Anticommuting sets for a compass model in a field on a square with a triangular roof

Each site has a spin ½ with Pauli matrices X, Y, Z, and a string is a product of these. Enclose the lowest eigenvalue E₀ of
  (a) H = −2Z₁Z₂ − 2X₁X₄ − 2X₁X₅ − 2X₂X₃ − 2Y₂Y₅ − 2Z₃Z₄ − X₁ − X₂ − X₃ − 2X₄ − X₅ − Z₁ − Z₂ − Z₃ − Z₄ − Z₅
  (b) H = −3Y₁Y₂ − 3X₁X₄ − 3X₁X₅ − 3X₂X₃ − 3Z₂Z₅ − 3Z₃Z₄ − X₁ − X₂ − X₃ − X₄ − X₅ − Z₁ − Z₂ − Z₃ − Z₄ − Z₅

Bounds are rounded outwards (lower ones down, upper ones up). Percentages come from the rounded numbers as printed.

(a) Giving each term its own lowest eigenvalue, E₀ ≥ −23. These terms anticommute:
  Z₁Z₂ with X₁X₄, X₁X₅, X₂X₃, Y₂Y₅, X₁, X₂
  X₁X₄ with Z₃Z₄, Z₁, Z₄
  X₁X₅ with Y₂Y₅, Z₁, Z₅
  X₂X₃ with Y₂Y₅, Z₃Z₄, Z₂, Z₃
  Y₂Y₅ with X₂, X₅, Z₂, Z₅
  Z₃Z₄ with X₃, X₄
  X₁ with Z₁
  X₂ with Z₂
  X₃ with Z₃
  X₄ with Z₄
  X₅ with Z₅
A sum Σ aP of mutually anticommuting strings squares to Σ a², so it is at least −√(Σ a²). Splitting the terms into such groups,
  −Z₁ − 2X₁X₄ ≥ −√(1 + 4) = −√5
  −X₂ − Z₂ ≥ −√(1 + 1) = −√2
  −2Z₁Z₂ − 2X₁X₅ − 2Y₂Y₅ ≥ −√(4 + 4 + 4) = −2√3
  −X₃ − Z₃ ≥ −√(1 + 1) = −√2
  −2X₂X₃ − 2Z₃Z₄ ≥ −√(4 + 4) = −2√2
  −2X₄ − Z₄ ≥ −√(4 + 1) = −√5
  −X₅ − Z₅ ≥ −√(1 + 1) = −√2
  −X₁ ≥ −1
and E₀ ≥ −1 − 5√2 − 2√3 − 2√5 ≥ −16.0074.

Putting a = ⟨P⟩ gives Σ⟨P⟩² ≤ 1 on any such set. These inequalities can be added with weights, even where the sets overlap. The weighted sets
  3 × {X₁, Z₁}
  3 × {X₃, Z₃}
  1 × {X₂X₃, Z₃}
  1 × {X₁X₄, Z₁}
  4 × {X₄, Z₄}
  5 × {X₁X₄, Z₃Z₄}
  2 × {Z₃Z₄, X₄}
  4 × {Z₁Z₂, X₂X₃, Y₂Y₅}
  5 × {Z₁Z₂, X₁X₅, Y₂Y₅}
  1 × {X₂X₃, Y₂Y₅, Z₂}
  1 × {X₁X₅, Y₂Y₅, Z₅}
  3 × {Y₂Y₅, X₂, Z₂}
  3 × {Y₂Y₅, X₅, Z₅}
add up to 9⟨Z₁Z₂⟩² + 6⟨X₁X₄⟩² + 6⟨X₁X₅⟩² + 6⟨X₂X₃⟩² + 17⟨Y₂Y₅⟩² + 7⟨Z₃Z₄⟩² + 3⟨X₁⟩² + 3⟨X₂⟩² + 3⟨X₃⟩² + 6⟨X₄⟩² + 3⟨X₅⟩² + 4⟨Z₁⟩² + 4⟨Z₂⟩² + 4⟨Z₃⟩² + 4⟨Z₄⟩² + 4⟨Z₅⟩² ≤ 36. By Cauchy–Schwarz, with each squared coupling divided by its coefficient in that sum,
  ⟨H⟩² ≤ 36·(4/9 + 4/6 + 4/6 + 4/6 + 4/17 + 4/7 + 1/3 + 1/3 + 1/3 + 4/6 + 1/3 + 1/4 + 1/4 + 1/4 + 1/4 + 1/4) = 27851/119,
so E₀ ≥ −15.2985.

For an upper bound, take these blocks side by side (unnormalized, with Z = 1 on ↑):
  5|↑↑↑⟩ + 4|↑↑↓⟩ + 3|↑↓↑⟩ + |↑↓↓⟩ + 3|↓↑↑⟩ + 3|↓↑↓⟩ + 3|↓↓↑⟩ + |↓↓↓⟩ on sites 1, 2 and 5, with ⟨X₁⟩ = 74/79, ⟨Z₁⟩ = ⟨Z₁Z₂⟩ = 23/79, ⟨X₂⟩ = 62/79, ⟨Z₂⟩ = 39/79, ⟨X₅⟩ = 70/79, ⟨Z₅⟩ = 25/79, ⟨X₁X₅⟩ = 66/79, ⟨Y₂Y₅⟩ = 26/79
  2|↑↑⟩ + |↑↓⟩ + |↓↑⟩ + |↓↓⟩ on sites 3 and 4, with ⟨X₃⟩ = ⟨X₄⟩ = 6/7, ⟨Z₃⟩ = ⟨Z₄⟩ = ⟨Z₃Z₄⟩ = 3/7
A term's mean is the product of its parts' means in the blocks. This gives ⟨H⟩ = −2·(23/79) − 2·(74/79)·(6/7) − 2·(66/79) − 2·(62/79)·(6/7) − 2·(26/79) − 2·(3/7) − 74/79 − 62/79 − 6/7 − 2·(6/7) − 70/79 − 23/79 − 39/79 − 3/7 − 3/7 − 25/79 = −97/7 ≤ −13.8571.

Hence −15.2985 ≤ E₀ ≤ −13.8571, a gap of 10% of the trial energy's depth below the spectrum's mean (at 0). Numerically (uncertified) E₀ ≈ −14.0001, so the lower bound has 90% of the slack. In the numerical ground state the sets have Σ⟨P⟩² ≈ 0.95, 0.92, 0.77, 0.77, 0.94, 0.80, 0.92, 0.67, 0.86, 0.81, 0.84, 0.93, 1.00. Equality in the bound would need, among other things, ⟨Z₃Z₄⟩ ≈ 0.67, ⟨Z₁Z₂⟩ ≈ 0.52 and ⟨Z₅⟩ ≈ 0.59, where that state has 0.44, 0.37 and 0.33.

(b) Term by term, E₀ ≥ −28. These terms anticommute:
  Y₁Y₂ with X₁X₄, X₁X₅, X₂X₃, Z₂Z₅, X₁, X₂, Z₁, Z₂
  X₁X₄ with Z₃Z₄, Z₁, Z₄
  X₁X₅ with Z₂Z₅, Z₁, Z₅
  X₂X₃ with Z₂Z₅, Z₃Z₄, Z₂, Z₃
  Z₂Z₅ with X₂, X₅
  Z₃Z₄ with X₃, X₄
  X₁ with Z₁
  X₂ with Z₂
  X₃ with Z₃
  X₄ with Z₄
  X₅ with Z₅
Grouping the terms,
  −Z₁ − 3X₁X₄ ≥ −√(1 + 9) = −√10
  −X₂ − Z₂ ≥ −√(1 + 1) = −√2
  −3Y₁Y₂ − 3X₁X₅ − 3Z₂Z₅ ≥ −√(9 + 9 + 9) = −3√3
  −X₃ − Z₃ ≥ −√(1 + 1) = −√2
  −3X₂X₃ − 3Z₃Z₄ ≥ −√(9 + 9) = −3√2
  −X₄ − Z₄ ≥ −√(1 + 1) = −√2
  −X₅ − Z₅ ≥ −√(1 + 1) = −√2
  −X₁ ≥ −1
and E₀ ≥ −1 − 7√2 − 3√3 − √10 ≥ −19.2580.

The weighted sets
  2 × {Y₁Y₂, X₁, Z₁}
  2 × {Y₁Y₂, X₂, Z₂}
  1 × {Y₁Y₂, X₂X₃, Z₂}
  2 × {X₃, Z₃}
  1 × {Y₁Y₂, X₁X₄, Z₁}
  2 × {X₄, Z₄}
  2 × {X₂X₃, Z₃Z₄}
  5 × {X₁X₄, Z₃Z₄}
  2 × {X₅, Z₅}
  3 × {Y₁Y₂, X₂X₃, Z₂Z₅}
  6 × {Y₁Y₂, X₁X₅, Z₂Z₅}
add up to 15⟨Y₁Y₂⟩² + 6⟨X₁X₄⟩² + 6⟨X₁X₅⟩² + 6⟨X₂X₃⟩² + 9⟨Z₂Z₅⟩² + 7⟨Z₃Z₄⟩² + 2⟨X₁⟩² + 2⟨X₂⟩² + 2⟨X₃⟩² + 2⟨X₄⟩² + 2⟨X₅⟩² + 3⟨Z₁⟩² + 3⟨Z₂⟩² + 2⟨Z₃⟩² + 2⟨Z₄⟩² + 2⟨Z₅⟩² ≤ 28. By Cauchy–Schwarz,
  ⟨H⟩² ≤ 28·(9/15 + 9/6 + 9/6 + 9/6 + 9/9 + 9/7 + 1/2 + 1/2 + 1/2 + 1/2 + 1/2 + 1/3 + 1/3 + 1/2 + 1/2 + 1/2) = 5062/15,
so E₀ ≥ −18.3703.

For an upper bound, take these blocks side by side:
  6|↑↑↑⟩ + 3|↑↑↓⟩ + 4|↑↓↑⟩ + 3|↑↓↓⟩ + 6|↓↑↑⟩ + 3|↓↑↓⟩ + 2|↓↓↑⟩ + 2|↓↓↓⟩ on sites 1, 2 and 5, with ⟨X₁⟩ = 118/123, ⟨Z₁⟩ = 17/123, ⟨X₂⟩ = 34/41, ⟨Z₂⟩ = 19/41, ⟨X₅⟩ = 104/123, ⟨Z₅⟩ = 61/123, ⟨X₁X₅⟩ = 100/123, ⟨Y₁Y₂⟩ = 10/41, ⟨Z₂Z₅⟩ = 47/123
  2|↑↑⟩ + |↑↓⟩ + |↓↑⟩ + |↓↓⟩ on sites 3 and 4, with ⟨X₃⟩ = ⟨X₄⟩ = 6/7, ⟨Z₃⟩ = ⟨Z₄⟩ = ⟨Z₃Z₄⟩ = 3/7
This gives ⟨H⟩ = −3·(10/41) − 3·(118/123)·(6/7) − 3·(100/123) − 3·(34/41)·(6/7) − 3·(47/123) − 3·(3/7) − 118/123 − 34/41 − 6/7 − 6/7 − 104/123 − 17/123 − 19/41 − 3/7 − 3/7 − 61/123 = −4737/287 ≤ −16.5052.

Hence −18.3703 ≤ E₀ ≤ −16.5052, a gap of 11% of the trial energy's depth below the spectrum's mean (at 0). Numerically E₀ ≈ −16.6904, so the lower bound has 90% of the slack. In the ground state the sets have Σ⟨P⟩² ≈ 0.99, 0.88, 0.78, 0.87, 0.71, 0.91, 0.68, 0.86, 0.92, 0.72, 0.90. Equality in the bound would need, among other things, ⟨Z₃Z₄⟩ ≈ 0.65, ⟨X₂X₃⟩ ≈ 0.76 and ⟨Z₁⟩ ≈ 0.51, where that state has 0.51, 0.65 and 0.18.